A local energy with a node for a linear rotor in an axial field

(a) A linear rotor has H = L² + V with V = 4 cos θ, in units of its rotational constant. E₀ < E₁ < … are its levels with L_z = 2. Bound the excited level E₁.
(b) As in (a), with V = 10 cos θ.

Bounds are rounded outwards (lower ones down, upper ones up). Gaps and percentages come from the rounded numbers as printed.

(a) Writing ψ = f(θ) sin²θ e^(2iϕ) turns H into −∇² + V on f, where ∇²f = f″ + 5f′ cot θ, with weight sin⁵θ, and V gains the constant 6. With c = cos θ ∈ [−1, 1] and the constant 6 included, V = 4c + 6.

Let ξ = P exp(−∫W dθ) have one node in 0 < θ < π. States that vanish at ξ's node form a subspace of codimension one, on which Barta's argument works on each side, so E₁ ≥ inf U with U = Hξ/ξ = V + div W − W² + (2WP′ − ∇²P)/P and div W = W′ + 5W cot θ. W is chosen to cancel the pole, and primes mean d/dθ.

Take P = c + 1/6 and W = −(18/35) sin θ. Then
  2WP′ − ∇²P = −36c²/35 + 6c + 36/35 = (216/35 − 36c/35)(c + 1/6)
  V + div W − W² = 324c²/1225 + 32c/35 + 7026/1225
  U = 324c²/1225 − 4c/35 + 14586/1225
  U − 29137/2450 = 324c²/1225 − 4c/35 + 1/70 = (8/35)(c − 1/4)² + 44c²/1225 ≥ 0
so E₁ ≥ 29137/2450 > 11.89.

Upper bound. The eigenvalues of H on any two-dimensional subspace, its Ritz values, lie above E₀ and E₁ in turn. Take φ = 1 and the orthogonal χ = c. Matrix elements are taken as (g, Hh) = ∫(g′h′ + Vgh). Averaging over the normalized measure, ⟨cⁿ⁺²⟩/⟨cⁿ⟩ = (n + 1)/(n + 7) and odd moments vanish, so ⟨c²⟩ = 1/7. Then
  (φ, Hφ) = ⟨4c + 6⟩ = 6
  (φ, Hχ) = ⟨4c² + 6c⟩ = 4/7
  (χ, Hχ) = ⟨4c³ + 5c² + 1⟩ = 5/7 + 1 = 12/7
  ‖χ‖² = ⟨c²⟩ = 1/7
The Ritz values solve (E − 6)(E − 12) = 16/7, so E₀ ≤ 9 − √(3² + 16/7) = 9 − √553/7 < 5.65 and E₁ ≤ 9 + √(3² + 16/7) = 9 + √553/7 < 12.36.

So 11.89 ≤ E₁ ≤ 12.36, a gap of 7.4% of the spacing E₁ − E₀ (6.36). Numerically (uncertified) E₁ ≈ 11.992. On the same scale the lower bound misses it by 1.6%, and the upper by 5.8%.

(b) With c = cos θ ∈ [−1, 1] and the constant 6 included, V = 10c + 6.

Take P = c + 1/3 and W = −(9/8) sin θ. Then
  2WP′ − ∇²P = −9c²/4 + 6c + 9/4 = (27/4 − 9c/4)(c + 1/3)
  V + div W − W² = 81c²/64 + 13c/4 + 303/64
  U = 81c²/64 + c + 735/64
  U − 45/4 = 81c²/64 + c + 15/64 = (81/64)(c + 32/81)² + 191/5184 ≥ 0
so E₁ ≥ 45/4 = 11.25.

Upper bound. Take φ = 1 and the orthogonal χ = c. Averaging over the normalized measure, ⟨cⁿ⁺²⟩/⟨cⁿ⟩ = (n + 1)/(n + 7) and odd moments vanish, so ⟨c²⟩ = 1/7. Then
  (φ, Hφ) = ⟨10c + 6⟩ = 6
  (φ, Hχ) = ⟨10c² + 6c⟩ = 10/7
  (χ, Hχ) = ⟨10c³ + 5c² + 1⟩ = 5/7 + 1 = 12/7
  ‖χ‖² = ⟨c²⟩ = 1/7
The Ritz values solve (E − 6)(E − 12) = 100/7, so E₀ ≤ 9 − √(3² + 100/7) = 9 − √1141/7 < 4.18 and E₁ ≤ 9 + √(3² + 100/7) = 9 + √1141/7 < 13.83.

So 11.25 ≤ E₁ ≤ 13.83, a gap of 33% of the spacing E₁ − E₀ (7.85). Numerically (uncertified) E₁ ≈ 11.765. On the same scale the lower bound misses it by 6.6%, and the upper by 26%.